Boundary terms in a cluster bound for the Hubbard model on the Bernal bilayer of honeycomb lattices at n = 5/8

Spin-½ electrons move on an infinite two-dimensional lattice with sites A, B, C and D in each cell. Each cell's bonds, with the far end's cell offset in brackets, are of two types:
  α (in the layers): A–B, C–D, B–A(1,0), D–C(1,0), B–A(0,1), D–C(0,1), with t = 1
  β (between the layers): B–C, with t = 0.25
Coordination numbers are 3 for A and D, and 4 for B and C.

  H = −Σ_bonds t T_ij + Σ_sites U d_i,

with T_ij = Σ_σ (c†_iσ c_jσ + h.c.), n_i = n_i↑ + n_i↓ and d_i = n_i↑ n_i↓. Here U = 10. There are n = 5/8 electrons per site, or 5/2 per cell, and e is the ground-state energy per site.

Take the cluster B00 C00 D00 A01 A10, with sites numbered 1 to 5 in that order. Sites are named by position, so B10 is site B of cell (1,0). Which equalities between the means of equivalent operators raise its lower bound on e most, starting from equal weights?

Bounds are rounded outwards (lower ones down, upper ones up). Gaps and percentages come from the printed numbers.

Averaging a ground state over the lattice's symmetries keeps its energy and gives equivalent terms equal means. The equivalent sites are A ~ D and B ~ C. So if a cluster operator h has the same total coefficient, for each type of term, as one cell of H − μ Σ n_i, then 4e − 2.5μ = ⟨h⟩, which is at least the lowest level λ of h over all sectors of particle number and Sᶻ. Each bound has its own best μ, and a cluster's means refer to a mixture of the lowest states of h with the right density. The cluster has the bonds α 14 15 23, β 12. Equal weights give
  h = −2(T_14 + T_15 + T_23) − 0.25 T_12 + (20/3)(d_3 + d_4 + d_5) + 10(d_1 + d_2) − μ[(2/3)(n_3 + n_4 + n_5) + (n_1 + n_2)],
and e ≥ −1.4769 at μ ≈ 0.43. The largest sector has 100 states. Some of the means that should agree are (uncertified)
  d_1 0.052, d_2 0.006;
  T_14 1.181, T_23 1.044;
  n_3 0.547, n_4 0.643;
  n_1 0.711, n_2 0.568.

Upper bounds come from trial states. Uncorrelated sites, filled at random so as to minimize just the on-site terms, have energy 0. A Hartree–Fock state in a tripled cell (local spins up to 0.45, a net spin of 0.22 per site, densities that differ by up to 0.40 on equivalent sites) gives e ≤ −0.7045. Separate strips holding 6/7 of the bonds, in matrix-product states of bond dimension 120, give e ≤ −0.7367. A gap is the distance from a lower bound to −0.7367, relative to the energy 0.7367 gained over the uncorrelated sites.

If operators F and G are equivalent in the lattice, a multiple of F − G may be added to h, and the best one forces ⟨F⟩ = ⟨G⟩. Below, operators are averaged over the permutations generated by (4 5). We write S_i for the spin at i, X_ij = Σ_σ (c†_iσ c_jσ + h.c.) n_i,−σ, Y_ij = Σ_σ (c†_iσ c_jσ + h.c.)(n_i,−σ − n_j,−σ)² and S_ij = ½ c†_i σ c_j + h.c. (σ being the Pauli matrices). For the five types of operator whose means disagree most, among simple ones on up to three orbitals, imposing just the most violated relation gives
  Y_14 − Y_23, with mean 0.419: e ≥ −1.4311;
  X_14 − X_23, with mean 0.285: e ≥ −1.4223;
  n_1 n_4 − n_2 n_3, with mean 0.205: e ≥ −1.4328;
  S_2·S_3 − S_1·S_4, with mean 0.155: e ≥ −1.4322;
  n_1 − n_2, with mean 0.143: e ≥ −1.4646.
Each step below makes such trials and keeps the best, reoptimizing all coefficients. An arrow is a translation, and ~ another symmetry.
step | F | G | their sites | ⟨F⟩, ⟨G⟩ before | both after | lower bound | its rise as a share of the starting gap
1 | X_14 | X_23 | B00 A01 ~ C00 D00 | 0.353, 0.068 | 0.201 | −1.4223 | 7.4%
2 | T_23 | T_14 | C00 D00 ~ B00 A01 | 1.130, 1.055 | 1.076 | −1.4146 | 1.0%
3 | X_41 | X_32 | A01 B00 ~ D00 C00 | 0.229, 0.111 | 0.197 | −1.4015 | 1.8%
4 | S_4·S_13 | S_3·S_24 | A01 B00 D00 ~ D00 C00 A01 | −0.034, −0.090 | −0.028 | −1.3979 | 0.5%
5 | S_2·S_13 | S_1·S_24 | C00 B00 D00 ~ B00 C00 A01 | −0.050, −0.073 | −0.060 | −1.3968 | 0.1%
6 | n_1 T_34 | n_2 T_34 | B00 D00 A01 ~ C00 D00 A01 | 0.036, 0.012 | 0.036 | −1.3962 | 0.1%
7 | S_4·S_12 | S_3·S_12 | A01 B00 C00 ~ D00 B00 C00 | −0.043, −0.059 | −0.046 | −1.3957 | 0.1%
8 | X_21 | X_12 | C00 B00 ~ B00 C00 | 0.041, 0.032 | 0.035 | −1.3954 | 0.04%
9 | Y_13 | Y_24 | B00 D00 ~ C00 A01 | 0.047, 0.037 | 0.041 | −1.3953 | 0.01%

At step 2 the largest mismatch, 0.078 between n_3 T_24 and n_4 T_13, would have gained 0.0017, against 0.0077 for the one kept. Steps 1, 3, 4, 5, 6, 7, 8 and 9 bring in operators that h did not contain. Rounded to three decimals, the final certificate, at μ = −1.118, adds to h
  1.789(X_14 − X_23) + 1.004(T_23 − T_14) + 0.682(X_41 − X_32) + 0.831(S_4·S_13 − S_3·S_24) + 0.547(S_2·S_13 − S_1·S_24) + 0.417(n_1 T_34 − n_2 T_34) + 0.229(S_4·S_12 − S_3·S_12) + 0.237(X_21 − X_12) + 0.101(Y_13 − Y_24).
With 0, 1, 2, … electrons the lowest levels are about 0.00, −2.62, −2.786, −2.786, −2.786, 0.08, 7.01, 14.29, 23.84, 35.72, 48.94. The proved minimum gives e ≥ [−2.7863 − 1.118 × 2.5]/4 ≥ −1.3954. A separate certificate, not shown, has less rounded coefficients, and its own minimum over all particle numbers gives −1.3953.

Optimizing the weights of H's terms imposes 5 relations and gives −1.4078. Whole families, with P_ij = c†_i↑ c†_i↓ c_j↓ c_j↑ + h.c. and R_kij = c†_k↑ c†_k↓ (c_i↓ c_j↑ + c_j↓ c_i↑) + h.c., add to that:
family | more relations | lower bound | share of that gap closed
+ n_k T_ij | 6 | −1.3977 | 1.5%
+ X_ij | 6 | −1.3983 | 1.4%
+ R_kij | 6 | −1.3985 | 1.4%
+ S_k·S_ij | 6 | −1.3985 | 1.4%
+ n_k S_i·S_j | 6 | −1.3990 | 1.3%
+ T_ij | 1 | −1.3999 | 1.2%
+ n_k n_i n_j | 2 | −1.4000 | 1.2%
+ Y_ij | 2 | −1.4006 | 1.1%
+ S_i·S_j | 2 | −1.4008 | 1.0%
+ n_i n_j | 2 | −1.4010 | 1.0%
+ d_k T_ij | 6 | −1.4044 | 0.5%
+ n_i d_j | 6 | −1.4062 | 0.2%
+ P_ij | 2 | −1.4064 | 0.2%
+ d_k S_i·S_j | 6 | −1.4067 | 0.2%
+ the families on up to two orbitals together | 23 | −1.3970 | 1.6%
+ the families on up to three orbitals together | 61 | −1.3936 | 2.1%
The first eight families' largest mismatches at the optimized weights are n_3 T_24 0.302 against n_4 T_13 −0.0003; X_24 0.090 against X_13 −0.006; R_234 0.083 against R_134 −0.006; S_1·S_34 0.011 against S_2·S_34 −0.112; n_4 S_2·S_3 −0.072 against n_3 S_1·S_4 −0.119; T_24 0.357 against T_13 −0.030; n_1 n_3 n_4 0.159 against n_2 n_3 n_4 0.112; Y_24 0.117 against Y_13 0.006.
The family d_i d_j, with two relations, gains next to nothing alone and has no row. The last row took 0.9 s from a warm start, and the nine chosen relations reach 98% of its gain over their starting point.

The gap 0.6569 of the best bound splits among the terms of H by the difference of their uncertified means:
term | coefficient per site | mean in the bound | in the best trial state | part of the gap
d_i on A and D | 5 | 0.02014 | 0.00818 | −0.060
d_i on B and C | 5 | 0.02450 | 0.00811 | −0.082
T_ij on α bonds | −1.5 | 1.07114 | 0.53878 | 0.799
T_ij on β bonds | −0.0625 | 0.16105 | 0.15994 | 0.00007

Result: −1.3936 ≤ e ≤ −0.7367, a gap of 89%. The lower bound comes from adding the families on up to three orbitals together, by a separate certificate that is not shown. The best mean-field energy found, −0.7045, is too high by 0.0322 to 0.6891.